Bounds on the spread of a 7a₁ hole in arsine

Arsine, AsH₃, has three equal bonds from As, spaced evenly about the z axis at the polar angle ∠HAsz, one of them in the yz plane. It has As–H = 1.53 Å and ∠HAsz = 56°. Ĥ is the Coulomb Hamiltonian of 8 electrons (28 more are frozen) in 7 orbitals: 7a₁² 5e⁴ 8a₁² of Hartree–Fock (RHF) in cc-pVDZ, and the 3 virtual combinations closest to the STO-3G space. Its rounded integrals define a finite-basis problem, not the continuum one. Energies are in eV, with totals counted from E(RHF) = −2235.898 Eh. The Fock levels are 7a₁ −22.56 (68% on As), 5e −13.36 (57% on H), 8a₁ −10.37 (84% on As), 6e 8.81 (57% on As) and 9a₁ 12.97 (52% on H). Percentages are uncertified weights of orbitals on sets of like atoms and, below, of vectors in excitations i → a of the RHF determinant (only the largest are listed).

ψ is the lowest of 260 ¹A′ states (in Cs). An electron is suddenly removed from 7a₁. Bound the probability F(t) that the ion is left less than t above ψ, from k Lanczos steps on the normalized hole state. Their diagonal and off-diagonal elements a_k and b_k are fixed by its first 2k energy moments (ψ comes from an untimed, verified diagonalization). Bounds are rounded outwards. Widths are taken from the printed bounds; other table entries, intermediate steps and diagnostics use unrounded values.

The 7a₁ spin orbital has occupation 0.9956, and its hole spreads over 404 ²A′ states with mean a₁ = 22.670, against Koopmans' 22.56. The variance, b₁² = 3.821², is 38% 5e 8a₁ → 6e, 18% 5e² → 6e and 16% 7a₁² → 9a₁. By Cantelli, F(19) ≤ 3.821²/(3.821² + 3.670²) ≈ 0.521 and F(31) ≥ 8.330²/(3.821² + 8.330²) ≈ 0.826.

With a₂ = 29.562 and b₂ = 9.747, the orthonormal polynomials at t = 25 are p₁ = 2.330/3.821 = 0.6098 and p₂ = (−4.562×0.6098 − 3.821)/9.747 = −0.6774. So a line at 25 can hold at most 1/(1 + 0.6098² + 0.6774²) ≈ 0.547. It does so when the Lanczos matrix is extended to 3×3 with the diagonal element 25 − 9.747×0.6098/(−0.6774) ≈ 33.8, which gives the rounded weights 0.4378 at 19.1, 0.5462 at 25 and 0.0160 at 41.9. By the Chebyshev–Markov–Stieltjes inequalities, its weight below t, without and with that line, encloses the true one: F(25) is in [0.437, 0.985]. No gap is needed.

The chain goes on with (a, b) = (42.3, 10.2), (44.8, 19.0), …, and 32 steps take 7 ms. The table bounds F(t), and its last row the most that any cell of a fine partition of the energy axis can hold:
t | k = 1 | k = 2 | k = 4 | k = 8 | k = 16 | k = 32
19 | [0, 0.521] | [0, 0.427] | [0, 0.355] | [0, 0.277] | [0, 0.005] | [0, 0.001]
21 | [0, 0.840] | [0, 0.840] | [0.108, 0.710] | [0.237, 0.650] | [0.435, 0.445] | [0.436, 0.437]
22 | [0, 0.971] | [0.020, 0.933] | [0.264, 0.766] | [0.387, 0.690] | [0.436, 0.514] | [0.436, 0.437]
23 | [0.007, 1] | [0.134, 0.962] | [0.369, 0.826] | [0.459, 0.743] | [0.613, 0.701] | [0.684, 0.685]
24 | [0.107, 1] | [0.294, 0.976] | [0.441, 0.893] | [0.502, 0.818] | [0.672, 0.710] | [0.684, 0.685]
25 | [0.270, 1] | [0.437, 0.985] | [0.498, 0.955] | [0.538, 0.908] | [0.682, 0.734] | [0.684, 0.687]
27 | [0.562, 1] | [0.632, 0.996] | [0.651, 0.993] | [0.688, 0.988] | [0.721, 0.972] | [0.889, 0.890]
31 | [0.826, 1] | [0.826, 1] | [0.912, 0.997] | [0.943, 0.995] | [0.978, 0.991] | [0.981, 0.984]
any one line | ≤ 1 | ≤ 0.92 | ≤ 0.65 | ≤ 0.59 | ≤ 0.44 | ≤ 0.44

Diagonalization (uncertified) finds the main lines 0.44 at 19.41 (46% 5e 8a₁ → 6e), 0.25 at 22.39 (33% 5e 8a₁ → 6e), 0.17 at 26.69 (42% 5e 8a₁ → 6e) and 0.092 at 27.79 (42% 5e² → 6e). At k = 16, the moments prove that no state of the ion holds half of the 7a₁ hole, so the orbital picture fails for it.

For each hole, the same bounds on F at a window's two ends bound the weight in it:
hole | occupation | a₁ | b₁ | k | heaviest Ritz line | window | weight in it
7a₁ | 0.996 | 22.67 | 3.82 | 32 | 0.436 at 19.41 | 17 to 21 | [0.436, 0.437]
5e | 0.985 | 13.76 | 3.79 | 32 | 0.953 at 12.97 | 11 to 15 | [0.952, 0.953]
8a₁ | 0.990 | 10.60 | 3.60 | 32 | 0.969 at 9.98 | 8 to 12 | [0.968, 0.969]